Positive kernels for the spin-½ chain with Heisenberg couplings 2/(r(r + 1)) and short-range Heisenberg bonds

Each site n ∈ ℤ has a spin Sₙ of length ½ (ħ = 1), and

H = Σₙ Σᵣ J(r) Sₙ·Sₙ₊ᵣ + Σₙ [−1.5 Sₙ·Sₙ₊₁],

with J(r) = 2/(r(r + 1)) for every r ≥ 1. Bound the ground-state energy per site, e, with no cut-off on the range.

Bounds are rounded outwards (lower ones down, upper ones up), and each term of a lower bound, such as the self-energy, is rounded down. Gaps and percentages come from the printed numbers.

For a block of ℓ adjacent spins with total spin T, let Q(ℓ) = T² ≥ 0. Summed over positions, it holds each pair at distance r < ℓ with weight 2(ℓ − r), and each Sₙ² with weight ℓ. Since J = 1, 1/3, 1/6, 1/10, 1/15, 1/21, … is convex, the numbers a(ℓ) = [J(ℓ − 1) − 2J(ℓ) + J(ℓ + 1)]/2 are positive: a(4) = 1/60, a(5) = 1/140, a(6) = 1/280, a(7) = 1/504, …. Per site, the sum of a(ℓ)Q(ℓ) over ℓ ≥ 4 is ½G(0) Sₙ² + Σᵣ G(r) Sₙ·Sₙ₊ᵣ, where G equals J for r ≥ 3 and continues inwards along a straight line, G(2) = 7/30, G(1) = 3/10 and G(0) = 11/30. G is called a positive kernel because this operator is nonnegative. Odd blocks have half-integer spin and Q ≥ 3/4, so it is even at least (3/4)[a(5) + a(7) + …] ≥ 0.0080.

Taking that operator out of H leaves J − G = 7/10 at r = 1 and 1/10 at r = 2, the short-range terms, and the self-energy −(11/60) Sₙ² = −11/80. Apart from that constant, this is the sum of the translates of

K = −(2/5) (S₁·S₂ + S₂·S₃) + (1/10) S₁·S₃,

and so at least K's lowest level per site. The sectors of K begin at −0.075 for total spin ½ (2 multiplets) and −0.175 for 3/2 (1). So e ≥ −0.175 − 0.1375 + 0.008 = −0.3045.

A matrix-product state of bond dimension 24, with blocks of over 49 spins bounded piecewise by Cauchy–Schwarz, gives e ≤ −0.1864. It has ⟨Q(4)⟩ = 2.39, ⟨Q(5)⟩ = 2.03, ⟨Q(6)⟩ = 1.79, ⟨Q(7)⟩ = 1.85 and ⟨Q(12)⟩ = 2.09. Its Σ a(ℓ)[⟨Q(ℓ)⟩ − min Q(ℓ)] over 4 ≤ ℓ ≤ 49 is 0.065, which is 55% of the gap from −0.1864 down to −0.3045.

Using only blocks with ℓ ≥ 6 gives G(0), …, G(4) ≈ 0.1619, 0.1429, 0.1238, 0.1048, 0.0857, so J − G ≈ 0.8571, 0.2095, 0.0619, 0.0143. Sharing each remaining term unevenly among its copies on five spins gives

K = −0.10715 S₁·S₂ − 0.2143 S₂·S₃ − 0.2143 S₃·S₄ − 0.10715 S₄·S₅ + (419/6000) S₁·S₃ + (419/6000) S₂·S₄ + (419/6000) S₃·S₅ + 0.03095 S₁·S₄ + 0.03095 S₂·S₅ + 0.0143 S₁·S₅.

The sectors of K begin at −0.1702 for total spin ½, −0.139 for 3/2 and −0.0893 for 5/2. So e ≥ −0.1702 − 0.0608 (self-energy) + 0.0027 (odd blocks) − 0.0001 (rounding of the couplings) = −0.2284.

Below, couplings that fit in a cluster are bounded by minimizing over density matrices with equal left and right marginals. The longer ones are each set to their least value, −0.75 J(r), or absorbed in a kernel that equals J at those distances. It is the straight line, or an optimized one that may hold any squares of weighted sums of 25 adjacent spins and reweight the odd blocks. A gap is the distance to −0.1864 as a fraction of |e| ≈ 0.1864.

spins | ΣJ beyond the cluster | bond by bond | gap | straight line | gap | optimized | gap | its time
3 | 0.67 | −0.75001 | 302% | −0.3045 | 63% | −0.230 | 23% | 0.06 s
4 | 0.50 | −0.62501 | 235% | −0.232 | 24% | −0.225 | 21% | 0.07 s
5 | 0.40 | −0.558 | 199% | −0.2283 | 22% | −0.224 | 20% | 0.08 s
6 | 0.33 | −0.499 | 168% | −0.2283 | 22% | −0.224 | 20% | 0.1 s
7 | 0.29 | −0.431 | 131% | −0.209 | 12% | −0.206 | 11% | 0.3 s
8 | 0.25 | −0.398 | 114% | −0.201 | 7.8% | −0.198 | 6.2% | 0.2 s
9 | 0.22 | −0.364 | 95% | −0.198 | 6.2% | −0.1960 | 5.2% | 0.5 s
10 | 0.20 | −0.351 | 88% | −0.197 | 5.7% | −0.1957 | 5.0% | 5 s

Altogether −0.1957 ≤ e ≤ −0.1864. The lower bound comes from the table's optimized entry for ten spins, by a separate certificate that is not printed. On ten spins the optimized kernel leaves a gap of 0.0093, 18 times smaller than the 0.1646 from bounding far bonds one by one. The kernels there, and the uncertified means of Sₙ·Sₙ₊ᵣ, are:

r | J | straight-line G | optimized G | mean with the optimized G | in the trial state
0 | – | 0.048 | 0.045 | – | –
1 | 1.0 | 0.045 | 0.043 | 0.130 | 0.131
2 | 0.33 | 0.042 | 0.041 | −0.192 | −0.179
3 | 0.17 | 0.039 | 0.039 | −0.392 | −0.341
4 | 0.10 | 0.036 | 0.036 | −0.168 | −0.165
5 | 0.067 | 0.033 | 0.034 | 0.113 | 0.057
6 | 0.048 | 0.030 | 0.031 | 0.242 | 0.154
7 | 0.036 | 0.027 | 0.027 | 0.138 | 0.097
8 | 0.028 | 0.024 | 0.024 | −0.133 | −0.024
9 | 0.022 | 0.021 | 0.021 | −0.393 | −0.098